How low can the lattice energy of rigid-ion ScGaS₃ be, over all crystal structures?

Ions are modelled as classical hard spheres with central point charges: Sc³⁺ of radius 0.75 Å, Ga³⁺ of radius 0.6 Å and S²⁻ of radius 1.85 Å. Two ions that don't overlap have the energy Z_i Z_j/r, with r in Å, so the unit is e²/(4πε₀ Å), about 14.4 eV. The radii only define a model, which needn't reproduce a real compound. Bound E₀, the infimum of the Ewald energy per formula unit over all periodic arrangements with the composition ScGaS₃, at any density and with any cell.

Bounds are rounded outwards (lower ones down, upper ones up), and the separate crystals' energies up. Gaps come from the printed bounds, as does the final percentage saved, which is rounded up.

Onsager spreads each charge over its ion's surface. By Newton's theorem no pair energy changes, and the total with the self-energies Z²/(2R) is a nonnegative field energy. So E₀ ≥ −(9/0.75 + 9/0.6 + 12/1.85)/2 ≈ −(12 + 15 + 6.4865)/2 ≥ −16.75. Shells of like sign may overlap, since that only lowers their repulsion. So the cations' shells can grow by δ if the anions' shrink by δ. The best δ solves 9/(0.75 + δ)² + 9/(0.6 + δ)² = 12/(1.85 − δ)², and δ = 0.72 gives E₀ ≥ −(9/1.47 + 9/1.32 + 12/1.13)/2 ≈ −(6.1224 + 6.8182 + 10.6195)/2 ≥ −11.79.

The contact distances are Sc–Sc 1.5, Sc–Ga 1.35, Sc–S 2.6, Ga–Ga 1.2, Ga–S 2.45, S–S 3.7, and the radius ratios are 0.41 and 0.32. Each structure type (or its antitype) below has its free parameters tuned within a range and is shrunk until ions touch. Only the nearest shells are listed.
type | S around Sc | S around Ga | touching, to 0.5% | volume (Å³) | E, at most
ilmenite (c/a = 2.79) | 3 at 2.60, 3 at 2.69 | 3 at 2.45, 3 at 2.88 | Sc–S, Ga–S, S–S | 112 | −9.457
tilted perovskite (c/a = 2.7) | 6 at 2.62, 6 at 4.83 | 3 at 2.45, 6 at 3.70 | Ga–S, S–S | 118 | −9.374
cubic perovskite | 12 at 3.70, 24 at 6.41 | 6 at 2.62, 24 at 5.85 | S–S | 143 | −8.514
BaNiO₃ (c/a = 0.82) | 12 at 3.71–3.72, 18 at 6.43–6.44 | 6 at 2.62, 6 at 5.02 | S–S | 145 | −8.238
The first is R-3 (hexagonal axes) with a = 6.523 and c/a = 2.785, Sc at (0, 0, 0.34), Ga at (0, 0, 0.144), S at (0.328, 0.001, 0.25). Separate crystals, (1/2) Sc₂S₃ (corundum type, −9.348 each) + (1/2) Ga₂S₃ (corundum type, −9.589 each), give −9.468, which is lower.
The ilmenite type lies 2.333 above the better smearing bound. No shells overlap in it, so all of that is field energy.

More generally, replace each pair energy by a smooth h_ij(r) that is no larger beyond contact. If the matrix of Fourier transforms ĥ_ij(k) is positive semidefinite, the sum of h over all pairs and self-pairs is a sum of squares over k, so E₀ ≥ −[h_ScSc(0) + h_GaGa(0) + 3h_SS(0)]/2. A semidefinite program takes h_ij as a Gaussian-smoothed pair energy plus a polynomial in r² times a Gaussian, and interval arithmetic verifies it. Its dual is the relaxed optimum, a set of neighbour shells (uncertified, and counted only above 0.02 neighbours) that no crystal need have. Gaps are relative to the best lattice energy found.
method | S touching Sc | S touching Ga | h_ScSc(0), h_GaGa(0), h_SS(0) | lower bound | gap | seconds (per Gaussian width)
ionic radii | – | – | 12.000, 15.000, 2.162 | −16.75 | 77% | –
shifted radii | – | – | 6.12245, 6.81818, 3.53982 | −11.79 | 25% | –
degree 3 | 6.12 | 6.49 | 4.667, 5.068, 3.558 | −10.205 | 7.8% | 0.4
degree 7 | 5.56 | 5.75 | 4.5709, 4.9495, 3.4435 | −9.926 | 4.8% | 0.96
degree 15 | 5.52 | 5.65 | 4.5823, 4.9625, 3.4192 | −9.902 | 4.6% | 2.5
degree 23 | 5.52 | 5.65 | 4.5829, 4.9632, 3.4183 | −9.901 | 4.6% | 3.3
So −9.901 ≤ E₀ ≤ −9.468.

nearest shells | relaxed optimum | ilmenite type
Sc around Sc | 9.22 at 4.36, 1.83 at 5.30 | 3 at 3.77, 1 at 5.81
Ga around Sc | 2.69 at 4.22, 9.36 at 7.01 | 1 at 3.56, 3 at 4.52
S around Sc | 5.52 at 2.60, 13.5 at 4.79 | 3 at 2.60, 3 at 2.69
Ga around Ga | 9.09 at 4.08, 2.73 at 4.95 | 3 at 3.85, 1 at 5.23
S around Ga | 5.65 at 2.45, 15.4 at 4.64 | 3 at 2.45, 3 at 2.88
S around S | 12.7 at 3.70, 9.76 at 5.54 | 8 at 3.70–3.74, 4 or more at 3.79–3.81
Without the hard cores between like charges, the bound falls to −10.53, and the optimum has S–S pairs at 2.98.

So forming ScGaS₃ from the separate crystals above can save at most 4.6% of their lattice energy.